Raising a lower bound with cutting planes, one fixed square at a time: one S=S bond and one lone pair of disulfur monoxide with its O–S2 bond stretched to 3.05 Å

Disulfur monoxide (OS₂, SMILES O=S=S, with its heavy atoms numbered from the left), with its O–S2 bond stretched from 1.45 to 3.05 Å. Bond lengths in Å: S2–S3 1.91. We keep 6 electrons in 5 atom-centred combinations of RHF/cc-pVDZ orbitals, and freeze the other 34. They are 1 = sp(S2→S3), 2 = sp(S3→S2), 3 = p(S2), 4 = p(S3), 5 = p(O).

Let a_p and b_p remove an up and a down electron from orbital p, and E_pq = a_p†a_q + b_p†b_q. Then H = Σ h_pq E_pq + ½ Σ (pq|rs) (E_pq E_rs − δ_qr E_ps) is defined by these rounded integrals, with h_pq = h_qp and (pq|rs) = (qp|rs) = (rs|pq). Any others are set to zero. That can drop small repulsion integrals. With that and the rounding, this H is only a model of the active space. Energies are in millihartree.
h11 = −2115, h22 = −2046, h33 = −1854, h44 = −1763, h55 = −1938, h12 = −456, h34 = −110
(11|11) = 591, (11|22) = 392, (11|33) = 463, (11|44) = 301, (11|55) = 163, (22|22) = 591, (22|33) = 301, (22|44) = 463, (22|55) = 132, (33|33) = 481, (33|44) = 257, (33|55) = 166, (44|44) = 481, (44|55) = 124, (55|55) = 801
(12|12) = 23, (13|13) = 45, (14|14) = 3, (23|23) = 4, (24|24) = 45, (34|34) = 5
(11|12) = 47, (11|34) = 11, (22|12) = 47, (22|34) = 11, (33|12) = 18, (33|34) = 2, (44|12) = 18, (44|34) = 2, (55|35) = −3
(12|34) = 7, (13|14) = 8, (13|23) = 4, (13|24) = 14, (14|23) = 3, (14|24) = 4, (23|24) = 8

E₀ is the lowest energy of this finite-basis H for 6 electrons with total spin 0. ⟨H⟩ is linear in the moments γ_pq = ⟨E_pq⟩ and Γ(pq|rs) = ⟨E_pq E_rs⟩ − δ_qr γ_ps, the spin-free one- and two-electron reduced density matrices (RDMs). As H is real, we can take the state to be real, with γ_pq = γ_qp and Γ(pq|rs) = Γ(rs|pq) = Γ(qp|sr). Minimizing ⟨H⟩ over all values of the moments that meet a chosen set of necessary conditions is a semidefinite program, and gives a lower bound (the variational 2-RDM method, or bootstrap).

Our operators are the excitations E_pq, the triplet excitations M_pq = √6 b_p†a_q, the singlet pairs S_pq = b_q a_p + b_p a_q, the triplet pairs T_pq = √6 a_q a_p, the hole pairs S† and T†, and c_p = √2 a_p and c†. The square roots only clear fractions. Averaging a state over all directions of its spin leaves γ and Γ unchanged, so we always do so, for trial states too. Then γ and Γ determine the averages of our operators' products, through ⟨a_p†a_q⟩ = γ_pq/2, ⟨a_p†b_r†b_s a_q⟩ = [2Γ(pq|rs) + Γ(ps|rq)]/6 and ⟨a_p†a_r†a_s a_q⟩ = [Γ(pq|rs) − Γ(ps|rq)]/6, and the same with a and b exchanged.

The N-representability conditions that we impose are:
- Sum rules, two for the number of electrons and one for the total spin: Σ γ_pp = 6, Σ_r Γ(pq|rr) = 5γ_pq and Σ_r Γ(pr|rq) = −γ_pq.
- The square O†O has ⟨O†O⟩ ≥ 0 for every real combination O of the operators in a chosen basis, so that their moment matrix ⟨A†B⟩ is positive semidefinite. It has a block for each type of operator, and the constant 1 counts as type E. Complete blocks give the P (S, T), Q (S†, T†) and G (E, M) conditions.

For a cubic operator O, the three-body terms cancel in the anticommutator {O†, O} = O†O + OO†, which we take as its square. So ⟨{O†, O}⟩ ≥ 0 is one more condition on the same moments (Erdahl). Cubic operators in the basis get blocks of their own, with entries ⟨{A†, B}⟩. The blocks Ec and Ma hold the products E_pq c_r (spin 1/2) and M_pq a_r (spin 3/2), and if complete they give the T2 condition. Sc and Ta hold S_pq c_r (spin 1/2) and T_pq a_r (spin 3/2), and give T1. Not all are independent, as S_pq c_r + S_qr c_p + S_rp c_q = 0.

This H is small enough to diagonalize, so we do that first. To make a trial state, we take the main kets of the exact lowest state, and optimize and round their amplitudes. This trial state, which we don't normalize, gives an upper bound. In its kets, pq creates the singlet pair a_p†b_q† + a_q†b_p†, and pp creates a_p†b_p†.
ψ = 200|12 34 55⟩ + 169|11 34 55⟩ + 167|22 34 55⟩ + 131|22 33 55⟩ + 127|11 44 55⟩ + 114|12 33 55⟩ + 109|12 44 55⟩ + 77|11 33 55⟩ + 73|22 44 55⟩ + 16|13 24 55⟩ − 12|11 22 55⟩ − 2|33 44 55⟩ − |12 33 45⟩
Its energy is U ≈ −8296.122, and its correlation energy, counted from the determinant of its most occupied natural orbitals, is 50. The orbitals hold 1.00, 1.00, 1.01, 0.99 and 2.00 electrons. By the gap we mean U minus the lower bound, and by a gain or loss a rise or fall of the lower bound. We also use E₀ to judge our progress and decide when to stop.

We start with every linear and quadratic operator in the basis. The bound is then −8297.536.

Instead of enlarging the basis, we now add cutting planes: single conditions ⟨{O†, O}⟩ ≥ 0, in which O has up to 5 terms with fixed coefficients. The most violated cut on a few operators is the lowest eigenvector of their moment matrix at the minimizer. We also try 1 − θ times that matrix plus θ times the trial state's, which favours an O that nearly annihilates ψ. The eigenvectors are scaled and rounded to integers.

If the square averages to −v at the minimizer and to s in ψ, then moving the minimizer a fraction v/(v + s) of the way to ψ satisfies the cut. So its gain has the ceiling gap × v/(v + s). At each step we search the cubic operators for small sets that give a violated cut, and shortlist up to ten by cheap estimates that use ψ. We make their cuts for θ = 0, 0.5, 0.8 and 0.95, and discard any that the minimizer satisfies. We try the rest by solving again, and keep the best. Those that we show or work through are picked afterwards: the winner, and a random sample that favours cuts from the same set. Choices are made before rounding, and ties or very near ties are broken arbitrarily. Gains, losses and computed bounds follow from the rounded gaps, so a very small gain or loss shows as zero. Moments, matrix entries, weights and other diagnostics are each rounded from unrounded values, so they can disagree in the last digits, or show as zero when small. Numbers are computed in floating point unless they are called proved. Proved bounds are rounded outwards, and the windows between them come from the printed numbers, as do percentages. By the minimizer we mean the optimal moments, taken near their analytic centre if they aren't unique.

The dual solution is a certificate: it writes ⟨H⟩ as the bound plus nonnegative terms, such as weighted squares. A term's slack is its value in ψ, so the slacks add up to the gap and show where the bound, or ψ, falls short. In a tight certificate, an operator's square can therefore have a large weight only if the operator nearly annihilates ψ. A certificate's split into squares isn't unique, so squares that we quote in different places can come from different splits.

Step 1. The gap is 1.414. We try 8 cuts, and show 4.
Slack in each block or other part of the certificate, leaving out any that rounds to zero: E 1.15, M 0.04, S 0.03, S† 0.05, T† 0.14.
Terms with most slack, taking at most one from each block: the square of E33 + 0.98 E11 − 0.7 E44 − 1.15 + … with weight 81 has 0.57; the square of T12† + 0.7 T34† + … with weight 57 has 0.14.
The minimizer has Γ(44|44) = 0.245 (0.254 in ψ). For A = S44c1 and B = S34c2,
⟨{A†, A}⟩ = 8 − 4γ11 − 8γ44 + 4Γ(11|44) + 4Γ(44|44) = 1.270
⟨{A†, B}⟩ = 2Γ(12|43) = 1.9506, ⟨{B†, B}⟩ = 4 − 2γ22 − 2γ33 − 2γ44 + Γ(22|33) + Γ(22|44) + 2Γ(33|44) + 2Γ(34|43) = 2.971
In ψ, these entries are 1.3087; 1.9575, 2.9288.
θ | O | ⟨{O†, O}⟩ | in ψ | ceiling | gain
0 | 3A − 2B | −0.093 | 0.0035 | 1.36 | 0.288
0 | 3 M42a3 − 2 M41a4 | −0.071 | 0.015 | 1.17 | 0.192
0.5 | 13 S44c1 − 8 S34c2 − S33c1 | −2.0 | 0.27 | 1.25 | 0.295
0 | 3 S33c2 − 2 S34c1 | −0.093 | 0.0039 | 1.36 | 0.284
We keep the square of 13 S44c1 − 8 S34c2 − S33c1. To see why S44c1 and S34c2 go together, note that (S44c1)†|22 33 55⟩ = (S34c2)†|12 34 55⟩. These kets have amplitudes 131 and 200 in ψ, so they cancel in the adjoint of S44c1 − 0.66 S34c2. Its square averages to 0.001 in ψ, against 1.3 for S44c1 alone.

Step 2. The gap is 1.119. We try 14 cuts, and show 6.
The minimizer has Γ(22|33) = 1.11 (1.07 in ψ) and Γ(23|32) = −0.498 (−0.481 in ψ; coefficient 4 in ⟨H⟩, counting every term with this moment). For A = E24c3, B = E14c4, C = E23c4 and D = E42c4,
⟨{A†, A}⟩ = 2γ22 − Γ(22|33) + 2Γ(24|42) + Γ(33|44) = 0.63096
⟨{A†, B}⟩ = −Γ(12|34) − Γ(14|32) = −0.34903, ⟨{B†, B}⟩ = γ11 − Γ(11|44) + Γ(44|44) = 0.20045
⟨{A†, C}⟩ = −γ22 − Γ(23|32) − Γ(24|42) + Γ(34|43) = 0.72702, ⟨{B†, C}⟩ = Γ(14|32) = −0.3889, ⟨{C†, C}⟩ = 2γ22 − Γ(22|44) + 2Γ(23|32) + Γ(33|44) = 0.8445
⟨{A†, D}⟩ = −Γ(23|24) = 0.015, ⟨{B†, D}⟩ = Γ(14|24) = 0.010, ⟨{C†, D}⟩ = 2Γ(23|24) = −0.030, ⟨{D†, D}⟩ = 2γ44 + Γ(22|44) + 2Γ(24|42) − Γ(44|44) = 1.60
In ψ, these entries are 0.6367; −0.3524, 0.2041; 0.7249, −0.3929, 0.844; 0.010, 0.006, −0.019, 1.62.
θ | O | ⟨{O†, O}⟩ | in ψ | ceiling | gain
0 | 28A + 17B − 16C − D | −3.9 | 3.2 | 0.61 | 0.100
0.5 | 33A + 22B − 18C − D | −5.6 | 3.9 | 0.66 | 0.111
0.8 | 36A + 26B − 19C − D | −6.8 | 4.5 | 0.67 | 0.109
0.95 | 39A + 29B − 20C − D | −7.8 | 5.2 | 0.67 | 0.109
0 | 12 M31a2 − 10 M43a4 − M22a3 | −0.61 | 0.34 | 0.72 | 0.072
0.5 | 2 M31a2 + M33a4 | −0.0071 | 0.0035 | 0.75 | 0.076
We keep the square of 33 E24c3 + 22 E14c4 − 18 E23c4 − E42c4. Note that E24c3|12 34 55⟩ = E23c4|12 34 55⟩ and E24c3|13 24 55⟩ = −2 E23c4|12 34 55⟩. In ψ, |12 34 55⟩ and |13 24 55⟩ have amplitudes 200 and 16, so they cancel in E24c3 − 0.84 E23c4. Its square averages to 0.014 in ψ, against 0.64 for E24c3 alone.

Step 3. The gap is 1.008. We try 22 cuts, and show 8.
The minimizer has γ33 = 1.029 (1.010 in ψ). For A = S33c2, B = S34c1 and C = S44c1,
⟨{A†, A}⟩ = 8 − 4γ22 − 8γ33 + 4Γ(22|33) + 4Γ(33|33) = 1.3602
⟨{A†, B}⟩ = 2Γ(12|43) = 1.9902, ⟨{B†, B}⟩ = 4 − 2γ11 − 2γ33 − 2γ44 + Γ(11|33) + Γ(11|44) + 2Γ(33|44) + 2Γ(34|43) = 2.9054
⟨{A†, C}⟩ = 0, ⟨{B†, C}⟩ = −4γ34 + 2Γ(11|34) + 4Γ(34|44) = −0.103, ⟨{C†, C}⟩ = 8 − 4γ11 − 8γ44 + 4Γ(11|44) + 4Γ(44|44) = 1.36
In ψ, these entries are 1.30872; 1.957489, 2.92883; 0, −0.0309, 1.309.
θ | O | ⟨{O†, O}⟩ | in ψ | ceiling | gain
0 | 16A − 11B − C | −1.7 | 1.0 | 0.63 | 0.053
0.5 | 25A − 17B − C | −4.0 | 0.77 | 0.85 | 0.078
0.8 | 37A − 25B − C | −7.7 | 0.57 | 0.94 | 0.085
0.95 | 40A − 27B − C | −8.7 | 0.53 | 0.95 | 0.085
0.95 | 37 M31a4 + 26 M11a2 + 18 M42a4 + 10 M41a3 − M42a3 | −15 | 0.1 | 1.00 | 0.146
0.95 | 40 M31a4 + 25 M42a4 + 3 M41a3 − M42a3 | −10 | 0.5 | 0.96 | 0.115
0 | 15 M31a4 + 10 M42a4 − M42a3 | −1.3 | 0.71 | 0.65 | 0.057
0 | 7 S14c3 + 7 S33c2 − 2 S44c2 | −0.49 | 0.076 | 0.87 | 0.067
We keep the square of 37 M31a4 + 26 M11a2 + 18 M42a4 + 10 M41a3 − M42a3. Note that (M31a4)†|22 33 55⟩ = −(M42a4)†|12 34 55⟩. These kets have amplitudes 131 and 200 in ψ, so they cancel in the adjoint of M31a4 + 0.66 M42a4. Its square averages to 0.001 in ψ, against 1.0 for M31a4 alone.

Step 4. The gap is 0.862. We try 24 cuts, and show 7.
Slack by part: E 0.38, M 0.14, S 0.07, S† 0.05, T† 0.08, cuts 0.14.
Terms with most slack: the square of E22 − 0.67 E21 + 0.66 E12 − 0.77 + … with weight 148 has 0.26; the square of M41 + 0.98 M14 − 0.94 M32 − 0.91 M42 + … with weight 6.4 has 0.13; the square of E24c3 + 0.67 E14c4 − 0.55 E23c4 − 0.03 E42c4 with weight 31 has 0.11.
The minimizer has γ33 = 1.019 (1.010 in ψ) and Γ(11|11) = 0.440 (0.446 in ψ). For A = S11c2, B = S13c4 and C = S33c2,
⟨{A†, A}⟩ = 8 − 8γ11 − 4γ22 + 4Γ(11|11) + 4Γ(11|22) = 0.0033
⟨{A†, B}⟩ = 2Γ(13|24) = 0.0296, ⟨{B†, B}⟩ = 4 − 2γ11 − 2γ33 − 2γ44 + 2Γ(11|33) + Γ(11|44) + 2Γ(13|31) + Γ(33|44) = 0.6412
⟨{A†, C}⟩ = 4Γ(13|13) = −0.0495, ⟨{B†, C}⟩ = 2Γ(13|42) = −0.9233, ⟨{C†, C}⟩ = 8 − 4γ22 − 8γ33 + 4Γ(22|33) + 4Γ(33|33) = 1.3274
In ψ, these entries are 0.00333; 0.02646, 0.63502; −0.04108, −0.90909, 1.30872.
θ | O | ⟨{O†, O}⟩ | in ψ | ceiling | gain
0 | 4A + 4B + 3C | −0.14 | 0.035 | 0.69 | 0.035
0.5 | 7A + 7B + 5C | −0.43 | 0.078 | 0.73 | 0.043
0.8 | 13A + 11B + 8C | −1.2 | 0.18 | 0.75 | 0.045
0.95 | 14A + 11B + 8C | −1.3 | 0.20 | 0.75 | 0.043
0 | 28 E24c3 − 17 E23c4 + 16 E14c4 − E41c3 + E41c4 | −1.3 | 2.2 | 0.32 | 0.051
0.8 | 30 M41a2 − 18 M21a4 − 14 M12a4 + 6 M22a3 − M21a3 | −8.2 | 0.35 | 0.83 | 0.084
0.8 | 9 S22c3 + 9 S44c3 − 7 S11c3 − 3 S12c4 | −1.2 | 0.11 | 0.79 | 0.050
We keep the square of 30 M41a2 − 18 M21a4 − 14 M12a4 + 6 M22a3 − M21a3. Note that (M12a4)†|11 34 55⟩ = −(M21a4)†|22 34 55⟩. These kets have amplitudes 169 and 167 in ψ, so they cancel in the adjoint of M12a4 + M21a4. Its square averages to 0.10 in ψ, against 1.1 for M12a4 alone.

Step 5. The gap is 0.778. We try 21 cuts, and show 7.
The minimizer has Γ(24|42) = −0.506 (−0.512 in ψ; coefficient 45 in ⟨H⟩). For A = M23a4, B = M32a4, C = M41a4 and D = M41a3,
⟨{A†, A}⟩ = 3γ22 − 2Γ(22|33) − 2Γ(22|44) − Γ(23|32) − Γ(24|42) + Γ(33|44) − Γ(34|43) = 0.0016
⟨{A†, B}⟩ = −3Γ(23|23) = 0.0148, ⟨{B†, B}⟩ = 3γ33 − 2Γ(22|33) + Γ(22|44) − Γ(23|32) − Γ(24|42) − 2Γ(33|44) − Γ(34|43) = 0.5996
⟨{A†, C}⟩ = −2Γ(13|24) − Γ(14|23) = −0.0470, ⟨{B†, C}⟩ = −2Γ(12|34) − Γ(14|32) = −1.089, ⟨{C†, C}⟩ = 3γ44 − Γ(11|44) − 2Γ(14|41) − 3Γ(44|44) = 2.103
⟨{A†, D}⟩ = 3Γ(14|24) = 0.026, ⟨{B†, D}⟩ = 0, ⟨{C†, D}⟩ = Γ(11|34) − Γ(13|41) − 3Γ(34|44) = 0.03, ⟨{D†, D}⟩ = 3γ44 + Γ(11|33) − 2Γ(11|44) − Γ(13|31) − Γ(14|41) − 2Γ(33|44) − Γ(34|43) = 0.60
In ψ, these entries are 0.002514; 0.01806, 0.6098; −0.04347, −1.0978, 2.095; 0.0182, 0, 0.0294, 0.61.
θ | O | ⟨{O†, O}⟩ | in ψ | ceiling | gain
0 | 18A + 5B + 3C − D | −1.2 | 0.31 | 0.62 | 0.053
0.5 | 22A + 5B + 3C − D | −1.7 | 0.25 | 0.68 | 0.062
0.8 | 40A + 7B + 5C − 2D | −4.6 | 1.1 | 0.63 | 0.052
0.95 | 40A + 6B + 4C − D | −4.1 | 0.48 | 0.70 | 0.049
0.95 | 39 M12a3 + 29 M21a3 + 16 M31a2 − 15 M11a4 | −5.0 | 0.17 | 0.75 | 0.010
0.95 | 18 M33a4 − 3 M11a4 + 2 M12a3 | −0.66 | 0.003 | 0.77 | 0.034
0.5 | 23 S22c1 − 4 S33c1 + 4 S44c1 + S44c2 | −2.3 | 0.28 | 0.69 | 0.049
We keep the square of 22 M23a4 + 5 M32a4 + 3 M41a4 − M41a3.

Step 6. The gap is 0.716. We try 21 cuts, and show 9.
The minimizer has γ11 = 1.009 (1.003 in ψ) and Γ(22|33) = 1.058 (1.070 in ψ). For A = S33c2, B = S11c2 and C = S34c1,
⟨{A†, A}⟩ = 8 − 4γ22 − 8γ33 + 4Γ(22|33) + 4Γ(33|33) = 1.32893
⟨{A†, B}⟩ = 4Γ(13|13) = −0.04626, ⟨{B†, B}⟩ = 8 − 8γ11 − 4γ22 + 4Γ(11|11) + 4Γ(11|22) = 0.003
⟨{A†, C}⟩ = 2Γ(12|43) = 1.9727, ⟨{B†, C}⟩ = −2Γ(13|24) − 2Γ(14|23) = −0.0618, ⟨{C†, C}⟩ = 4 − 2γ11 − 2γ33 − 2γ44 + Γ(11|33) + Γ(11|44) + 2Γ(33|44) + 2Γ(34|43) = 2.9273
In ψ, these entries are 1.30872; −0.04108, 0.00333; 1.95749, −0.06048, 2.92883.
θ | O | ⟨{O†, O}⟩ | in ψ | ceiling | gain
0 | 14A + 13B − 9C | −1.4 | 0.22 | 0.62 | 0.006
0.5 | 17A + 14B − 11C | −1.9 | 0.23 | 0.64 | 0.007
0.8 | 23A − 15C + 14B | −2.8 | 0.23 | 0.66 | 0.007
0.95 | 35A − 23C + 15B | −4.8 | 0.32 | 0.67 | 0.006
0.95 | 13 M33a4 − 8 M11a4 − 5 M22a4 + 2 M12a3 | −0.69 | 0.003 | 0.71 | 0.012
0.95 | 7 M31a4 − 4 M13a4 + 4 M42a4 + M41a3 | −0.22 | 0.011 | 0.68 | 0.010
0.5 | 13 M13a4 − 12 M31a4 − 6 M42a4 − 3 M41a3 | −1.2 | 0.12 | 0.65 | 0.011
0.5 | 23 S11c2 + 17 S33c2 − 9 S34c1 − 4 S44c2 + S33c1 | −5.1 | 0.88 | 0.61 | 0.023
0.95 | 13 S33c2 + 8 S11c2 − 8 S34c1 − S44c2 | −1.1 | 0.05 | 0.68 | 0.010
We keep the square of 23 S11c2 + 17 S33c2 − 9 S34c1 − 4 S44c2 + S33c1. Note that S33c2|22 33 55⟩ = S34c1|12 34 55⟩. These kets have amplitudes 131 and 200 in ψ, so they cancel in S33c2 − 0.66 S34c1. Its square averages to 0.001 in ψ, against 1.3 for S33c2 alone.

Step 7. The gap is 0.693. We try 8 cuts, and show 4.
The minimizer has Γ(14|32) = −0.388 (−0.393 in ψ; coefficient 6 in ⟨H⟩) and Γ(12|21) = 0.5546 (0.5517 in ψ; coefficient 23 in ⟨H⟩). For A = M11a2, B = M41a3 and C = M32a3,
⟨{A†, A}⟩ = 3γ11 − 3Γ(11|11) − Γ(11|22) − 2Γ(12|21) = 0.0068
⟨{A†, B}⟩ = −Γ(12|34) − 2Γ(14|32) = 0.0375, ⟨{B†, B}⟩ = 3γ44 + Γ(11|33) − 2Γ(11|44) − Γ(13|31) − Γ(14|41) − 2Γ(33|44) − Γ(34|43) = 0.598
⟨{A†, C}⟩ = Γ(11|33) + 2Γ(13|31) = −0.0973, ⟨{B†, C}⟩ = −2Γ(12|34) − Γ(14|32) = −1.089, ⟨{C†, C}⟩ = 3γ33 − Γ(22|33) − 2Γ(23|32) − 3Γ(33|33) = 2.101
In ψ, these entries are 0.00864; 0.0405, 0.610; −0.0994, −1.0978, 2.095.
θ | O | ⟨{O†, O}⟩ | in ψ | ceiling | gain
0 | 9A + 3B + 2C | −0.21 | 0.005 | 0.68 | 0.029
0 | 12 M33a4 − 8 M11a4 − 5 M22a4 + 2 M12a3 | −0.74 | 0.018 | 0.68 | 0.021
0.8 | 18 M33a4 − 3 M11a4 + 2 M12a3 | −0.83 | 0.003 | 0.69 | 0.021
0.8 | 8 S13c2 − 5 S23c1 + S11c4 | −0.29 | 0.001 | 0.69 | 0.023
We keep the square of 9 M11a2 + 3 M41a3 + 2 M32a3.

Step 8. The gap is 0.664. We try 19 cuts, and show 7.
The minimizer has Γ(11|44) = 1.058 (1.053 in ψ). For A = M13a4, B = M11a2 and C = M32a4,
⟨{A†, A}⟩ = 3γ11 − 2Γ(11|33) − 2Γ(11|44) − Γ(13|31) − Γ(14|41) + Γ(33|44) − Γ(34|43) = 0.0009
⟨{A†, B}⟩ = Γ(13|24) − Γ(14|23) = −0.0043, ⟨{B†, B}⟩ = 3γ11 − 3Γ(11|11) − Γ(11|22) − 2Γ(12|21) = 0.0086
⟨{A†, C}⟩ = −3Γ(13|23) = −0.0265, ⟨{B†, C}⟩ = Γ(11|34) + 2Γ(13|41) = 0.000, ⟨{C†, C}⟩ = 3γ33 − 2Γ(22|33) + Γ(22|44) − Γ(23|32) − Γ(24|42) − 2Γ(33|44) − Γ(34|43) = 0.60
In ψ, these entries are 0.002514; −0.00378, 0.00864; −0.0194, 0.0013, 0.61.
θ | O | ⟨{O†, O}⟩ | in ψ | ceiling | gain
0 | 17A + 7B + C | −0.64 | 0.22 | 0.49 | 0.047
0.5 | 21A + 9B + C | −1.0 | 0.20 | 0.55 | 0.063
0.8 | 25A + 11B + C | −1.5 | 0.21 | 0.58 | 0.069
0.95 | 27A + 12B + C | −1.7 | 0.22 | 0.59 | 0.070
0.8 | 2 M13a4 + M11a2 | −0.0050 | 0.0036 | 0.39 | 0.021
0.8 | 40 M31a2 − 2 M12a3 − 2 M22a4 + M12a4 | −2.4 | 1.3 | 0.43 | 0.027
0.8 | 19 S33c2 − 13 S34c1 − 12 S11c2 − 2 S33c1 + S44c1 | −2.3 | 0.31 | 0.59 | 0.037
We keep the square of 27 M13a4 + 12 M11a2 + M32a4.

Step 9. The gap is 0.594. We try 18 cuts, and show 8.
Slack by part: E 0.31, M 0.05, S 0.11, S† 0.07, T† 0.01, cuts 0.04.
Terms with most slack: the square of E11 − 0.68 E12 + 0.67 E21 − 0.63 E22 + … with weight 147 has 0.24; the square of S24 + 0.97 S13 − 0.84 S14 − 0.82 S23 + … with weight 34 has 0.07.
The minimizer has Γ(14|32) = −0.386 (−0.393 in ψ; coefficient 6 in ⟨H⟩) and Γ(12|21) = 0.555 (0.552 in ψ; coefficient 23 in ⟨H⟩). For A = M21a2, B = M11a2, C = M32a4 and D = M41a4,
⟨{A†, A}⟩ = 3γ22 − Γ(11|22) − 2Γ(12|21) − 3Γ(22|22) = 0.00498
⟨{A†, B}⟩ = 3γ12 − 3Γ(11|12) − 3Γ(12|22) = −0.0016, ⟨{B†, B}⟩ = 3γ11 − 3Γ(11|11) − Γ(11|22) − 2Γ(12|21) = 0.006
⟨{A†, C}⟩ = Γ(12|34) + 2Γ(14|32) = −0.03274, ⟨{B†, C}⟩ = Γ(11|34) + 2Γ(13|41) = 0.0015, ⟨{C†, C}⟩ = 3γ33 − 2Γ(22|33) + Γ(22|44) − Γ(23|32) − Γ(24|42) − 2Γ(33|44) − Γ(34|43) = 0.5998
⟨{A†, D}⟩ = −Γ(22|44) − 2Γ(24|42) = 0.08423, ⟨{B†, D}⟩ = −Γ(12|44) − 2Γ(14|42) = 0.0014, ⟨{C†, D}⟩ = −2Γ(12|34) − Γ(14|32) = −1.0914, ⟨{D†, D}⟩ = 3γ44 − Γ(11|44) − 2Γ(14|41) − 3Γ(44|44) = 2.1128
In ψ, these entries are 0.008639; 0, 0.00864; −0.040497, 0.00135, 0.60976; 0.099354, 0.00054, −1.0978, 2.09514.
θ | O | ⟨{O†, O}⟩ | in ψ | ceiling | gain
0 | 10A + 3B − 3C − 2D | −0.24 | 0.061 | 0.47 | 0.032
0.5 | 10A − 3C + 2B − 2D | −0.22 | 0.028 | 0.53 | 0.034
0.8 | 9A − 3C − 2D + B | −0.15 | 0.003 | 0.58 | 0.023
0.95 | 18A − 6C − 4D + B | −0.51 | 0.007 | 0.59 | 0.018
0.8 | 7 M21a2 − 4 M41a4 − 3 M32a4 − 2 M31a3 + M11a2 | −0.14 | 0.003 | 0.58 | 0.021
0 | 10 M21a2 − 3 M32a4 − 2 M41a4 | −0.15 | 0.014 | 0.54 | 0.018
0.95 | 40 S24c1 − 29 S14c2 + 4 S11c3 + S13c2 − S23c1 | −3.3 | 0.47 | 0.52 | 0.006
0.95 | 21 S44c1 + 20 S23c4 + 14 S22c1 − 6 S33c1 + S44c2 | −1.8 | 0.03 | 0.58 | 0.018
We keep the square of 10 M21a2 − 3 M32a4 + 2 M11a2 − 2 M41a4.

Step 10. The gap is 0.560. We try 27 cuts, and show 6.
The minimizer has Γ(12|43) = 0.992 (0.979 in ψ; coefficient 14 in ⟨H⟩). For A = S44c1 and B = S34c2,
⟨{A†, A}⟩ = 8 − 4γ11 − 8γ44 + 4Γ(11|44) + 4Γ(44|44) = 1.3489
⟨{A†, B}⟩ = 2Γ(12|43) = 1.98425, ⟨{B†, B}⟩ = 4 − 2γ22 − 2γ33 − 2γ44 + Γ(22|33) + Γ(22|44) + 2Γ(33|44) + 2Γ(34|43) = 2.9149
In ψ, these entries are 1.3087; 1.9575, 2.9288.
θ | O | ⟨{O†, O}⟩ | in ψ | ceiling | gain
0 | 19A − 13B | −0.65 | 0.40 | 0.35 | 0.008
0.5 | 28A − 19B | −1.4 | 0.54 | 0.40 | 0.012
0.8 | 40A − 27B | −2.8 | 0.82 | 0.43 | 0.015
0.95 | 3A − 2B | −0.011 | 0.0035 | 0.42 | 0.013
0.5 | 28 S44c3 − 24 S33c4 + 2 S13c2 + S12c4 + S35c4 | −4.1 | 0.60 | 0.49 | 0.017
0 | 22 S33c2 − 15 S34c1 + 11 S24c3 − 9 S23c4 | −2.9 | 1.3 | 0.39 | 0.010
We keep the square of 28 S44c3 − 24 S33c4 + 2 S13c2 + S12c4 + S35c4.

Step 11. The gap is 0.543. We try 26 cuts, and show 8.
The minimizer has Γ(12|43) = 0.993 (0.979 in ψ; coefficient 14 in ⟨H⟩) and Γ(13|42) = −0.468 (−0.455 in ψ; coefficient 28 in ⟨H⟩). For A = M31a4, B = M32a3 and C = M42a3,
⟨{A†, A}⟩ = 3γ33 − 2Γ(11|33) + Γ(11|44) − Γ(13|31) − Γ(14|41) − 2Γ(33|44) − Γ(34|43) = 1.0130
⟨{A†, B}⟩ = Γ(12|43) − Γ(13|42) = 1.46065, ⟨{B†, B}⟩ = 3γ33 − Γ(22|33) − 2Γ(23|32) − 3Γ(33|33) = 2.1020
⟨{A†, C}⟩ = 0, ⟨{B†, C}⟩ = 3γ34 − 2Γ(22|34) − Γ(23|42) − 3Γ(33|34) = −0.0335, ⟨{C†, C}⟩ = 3γ44 + Γ(22|33) − 2Γ(22|44) − Γ(23|32) − Γ(24|42) − 2Γ(33|44) − Γ(34|43) = 1.01
In ψ, these entries are 0.98152; 1.4333, 2.0951; 0, −0.0225, 0.98.
θ | O | ⟨{O†, O}⟩ | in ψ | ceiling | gain
0 | 33A − 23B − C | −2.7 | 1.4 | 0.36 | 0.008
0.5 | 39A − 27B − C | −3.8 | 1.5 | 0.39 | 0.012
0.8 | 40A − 27B − C | −2.6 | 1.6 | 0.34 | 0.007
0.8 | 32 M31a4 − 22 M32a3 + M32a4 | −2.5 | 0.88 | 0.40 | 0.013
0 | 10 M42a3 − 7 M41a4 | −0.18 | 0.15 | 0.30 | 0.010
0.8 | 19 S13c2 + 10 S11c4 − 7 S23c1 − 6 S22c4 | −0.85 | 0.005 | 0.54 | 0.026
0.8 | 40 S44c1 − 27 S34c2 − S13c4 | −4.5 | 0.30 | 0.51 | 0.013
0 | 16 S44c1 − 11 S34c2 | −0.54 | 0.37 | 0.32 | 0.006
We keep the square of 19 S13c2 + 10 S11c4 − 7 S23c1 − 6 S22c4.

Steps 12 to 18, showing only what we keep:
step | gap | θ | O | ⟨{O†, O}⟩ | in ψ | ceiling | gain
12 | 0.517 | 0 | 12 M21a2 − 3 M32a4 + 2 M31a3 | −0.10 | 0.014 | 0.45 | 0.034
13 | 0.483 | 0.5 | 13 M31a4 − 9 M32a3 | −0.25 | 0.19 | 0.274 | 0.006
14 | 0.477 | 0.5 | 26 S22c1 − 4 S33c1 + 4 S44c1 + S44c2 | −0.57 | 0.24 | 0.34 | 0.014
15 | 0.463 | 0.95 | 40 S11c2 + 6 S33c1 + 5 S24c3 + 5 S33c2 − 5 S44c2 | −1.5 | 0.36 | 0.37 | 0.008
16 | 0.455 | 0 | 39 S33c2 + 38 S14c3 − 12 S44c2 + S23c4 | −1.3 | 1.6 | 0.204 | 0.008
17 | 0.447 | 0.8 | 34 M13a4 − 34 M31a4 + 26 M42a3 + 23 M32a3 − 18 M41a4 | −5.0 | 0.15 | 0.43 | 0.004
18 | 0.443 | 0.8 | 40 M23a4 + 19 M21a2 − 5 M41a3 − 2 M32a3 | −1.1 | 0.05 | 0.42 | 0.005

With 18 cuts, the bound is −8296.560 and the gap is 0.438. We stop here to keep the program small. These are the cuts' weights in the final certificate, and what each is now worth:
step | gain when added | weight now | loss if removed now
1 | 0.295 | 0 | 0.000
2 | 0.111 | 0 | 0.000
3 | 0.146 | 0.011 | 0.014
4 | 0.084 | 0 | 0.000
5 | 0.062 | 0 | 0.000
6 | 0.023 | 0 | 0.000
7 | 0.029 | 0.23 | 0.027
8 | 0.070 | 0 | 0.000
9 | 0.034 | 0 | 0.000
10 | 0.017 | 0.014 | 0.033
11 | 0.026 | 0.079 | 0.047
12 | 0.034 | 0.44 | 0.025
13 | 0.006 | 0 | 0.000
14 | 0.014 | 0.026 | 0.016
15 | 0.008 | 0.011 | 0.019
16 | 0.008 | 0.011 | 0.010
17 | 0.004 | 0.00055 | 0.002
18 | 0.005 | 0.0079 | 0.005
Putting the cuts' terms into the basis instead (40 more operators), so that the solver can choose the coefficients, leaves a gap of 0.367.

For comparison, we can always take the most violated cut that we find, with θ = 0. To offset the factors √6, we divide the violations in blocks Ma and Ta by 1.5 before comparing them. That gives these cuts and gaps: 7 S44c1 + 6 S23c4 − 3 S33c1 → 1.117; 11 S33c2 + 6 S11c2 − 6 S34c1 − 2 S44c2 + S24c3 → 1.076; 21 E31c2 − 15 E32c1 + 4 E41c1 + 2 E14c2 + E12c4 → 0.952; 14 S33c4 + 9 S11c4 − 7 S22c4 − 3 S12c3 → 0.917; 23 S33c4 − 10 S11c4 + 7 S22c4 + 5 S12c3 − S11c3 → 0.879; 12 S22c1 + 11 S44c1 − 6 S34c2 − 2 S33c1 + S44c2 → 0.856; 6 S11c2 + 4 S33c2 + 3 S14c3 − 2 S44c2 → 0.783; 9 S24c3 − 5 S23c4 + 3 S33c1 → 0.720; 10 S22c1 − 9 S44c1 − 4 S23c4 + 4 S34c2 → 0.674; 23 S44c3 − 17 S33c4 + 2 S13c2 + S12c4 → 0.643. After as many cuts, the search above had 0.543.

Completing every cubic block would leave a gap of 0.028.

The sum-of-squares certificate for the conditions that we chose, rounded to rational numbers and verified in exact arithmetic, proves E₀ ≥ −8296.560.

With the trial state, we have proved −8296.560 ≤ E₀ ≤ −8296.121, a window of 0.439, or 0.88% of ψ's correlation energy. Our earlier diagonalization gave E₀ ≈ −8296.146, so the lower bound is off by 0.414 and the upper by 0.025.